The vertical singlet–triplet gap of 3,4-dimethylenethiophene, by partitioning

3,4-Dimethylenethiophene, C₆H₆S, is the planar ring S–CH–C(CH₂)–C(CH₂)–CH, numbered 1 to 5 in that order, with C6 on C3 and C7 on C4. The ring atoms lie on a circle in the yz plane, with z pointing from its centre to S1 and numbers increasing from +z towards +y, and outside bonds are radial (120° angles within substituents). Its bonds, and their symmetric copies, are S1–C2 = 1.67, C2–C3 = 1.45, C3–C4 = 1.51, C3–C6 = 1.36 and C–H = 1.09 Å. Ĥ is the Coulomb Hamiltonian of 8 π electrons (50 more are frozen) in 7 orbitals: π₁² π₂² π₃² π₄² of Hartree–Fock (RHF) in cc-pVDZ, and the 3 virtual π combinations closest to the STO-3G space. Its rounded integrals define a finite-basis problem, not the continuum one. Energies are in mEh, with totals counted from E(RHF) = −628.102 Eh. The Fock levels are π₁ −535 (33% on S1), π₂ −398 (34% on S1), π₃ −378 (19% each on C2 and C5), π₄ −224 (26% each on C2 and C5), π₅ 105 (26% on S1), π₆ 278 (17% each on C3 and C4) and π₇ 411 (32% each on C3 and C4). Percentages are uncertified weights of orbitals on atoms and, below, of vectors in excitations i → a of the RHF determinant (only the largest are listed). The active orbitals are then relaxed to minimize the mean energy of the two states below (CASSCF), and keep their names.

Bound G = E(triplet) − E(singlet) between the lowest states of each spin in these orbitals (labels in C₂v), from growing sets of perturbatively selected configurations. Bounds are rounded outwards. Widths are taken from the printed bounds; other table entries, intermediate steps and diagnostics use unrounded values.

As an exception, the bounds on G come from the printed bounds on the two energies. The Ritz bound U is rounded up.

Each set starts from the heaviest configuration in its spin's lowest state, as found by an untimed diagonalization. The kept configurations give a Ritz bound U, with residual r. Replacing Ĥ's block among the others by anything smaller gives a lower bound, as a small Schur complement. Two choices are a flat floor q, and a scaled diagonal U + κ(D − U), with D each configuration's mean energy. The best q and κ are found from that whole block, and proved by Cholesky factorizations. For small r, the scaled bound is usually about U − e₂/κ, where e₂ = Σr²/(D − U) is the second-order correction.

The singlet (254 ¹A₁ states) starts from RHF's occupations. Its largest second-order terms are 30.3 (π₄² → π₅²), 15.5 (π₃ π₄ → π₅ π₆) and 5.62 (π₄² → π₆²). With a residual norm of 230.89 and q = 11, the flat bound is 9.04 − √(1.96² + 230.89²) ≈ −221.9.
kept | ms | U | ‖r‖ | q | flat bound | e₂ | κ | scaled bound | state that limits κ
1 | 9 | 7.1 | 231 | 11 | −221.9 | 99.6 | 0.01 | −220.3 | 56% π₄² → π₅²
4 | 8 | −42.4 | 205 | 85 | −201.1 | 52.1 | 0.23 | −179.7 | 18% π₃ π₄ → π₅²
11 | 8 | −64.9 | 175 | 117 | −176.8 | 30.8 | 0.32 | −145.4 | 21% π₄² → π₅ π₆
28 | 8 | −86.3 | 125 | 204 | −139.8 | 13.5 | 0.45 | −117.2 | 13% π₃ π₄ → π₅²
60 | 10 | −97.9 | 73.0 | 372 | −111.6 | 3.98 | 0.55 | −106.2 | 7.8% π₃ π₄² → π₅ π₆ π₇
114 | 14 | −101.3 | 41.8 | 418 | −105.4 | 1.15 | 0.67 | −103.3 | 4.7% π₁² π₄ → π₆² π₇
With 60 kept, the scaled bound is 3.5 under the uncertified −102.696, and the flat one 8.9. Plain U − e₂ is no bound: with 1 kept it gives −92.5, above that −102.696.

The triplet (300 ³B₂ states) starts from π₄ → π₅. Its largest second-order terms are 13.2 (π₃ → π₆), 8.67 (π₃ π₄ → π₅ π₇) and 6.05 (π₂ π₄ → π₅ π₆). With a residual norm of 211.20 and q = 15, the flat bound is 11.27 − √(3.73² + 211.20²) ≈ −200.0.
kept | ms | U | ‖r‖ | q | flat bound | e₂ | κ | scaled bound | state that limits κ
1 | 12 | 7.6 | 211 | 15 | −200.0 | 76.9 | 0.02 | −196.9 | 41% π₃ → π₅
5 | 10 | −12.1 | 198 | 16 | −200.5 | 56.8 | 0.10 | −179.1 | 39% π₃ → π₅
13 | 10 | −31.0 | 182 | 24 | −193.0 | 40.3 | 0.18 | −154.4 | 42% π₃ → π₅
34 | 11 | −50.3 | 149 | 114 | −151.2 | 23.9 | 0.43 | −103.0 | 35% π₄ → π₆
69 | 14 | −71.8 | 77.6 | 146 | −103.4 | 5.06 | 0.55 | −81.9 | 21% π₄ → π₆
136 | 23 | −75.9 | 50.4 | 357 | −82.9 | 1.88 | 0.65 | −79.1 | 14% π₃² π₄ → π₅² π₆
With 69 kept, the scaled bound is 3.8 under the uncertified −78.137, and the flat one 25. Plain U − e₂ is no bound: with 1 kept it gives −69.3, above that −78.137. Ignoring the signs outside the kept 69, as Gershgorin's discs do, would cut κ from 0.55 to −0.31.

Factorizations show that no other symmetry of either spin in this space falls below its bound. Row by row, with the better lower bound, G lies in [−204.0, 227.9], [−136.7, 167.6], [−89.5, 114.4], [−16.7, 66.9], [16.0, 34.4] and [22.2, 27.4]. The last is [0.60, 0.75] eV, with a width of 21% of the uncertified |G| = 24.56 mEh. In this space the singlet is lower, as row 5 is the first to show.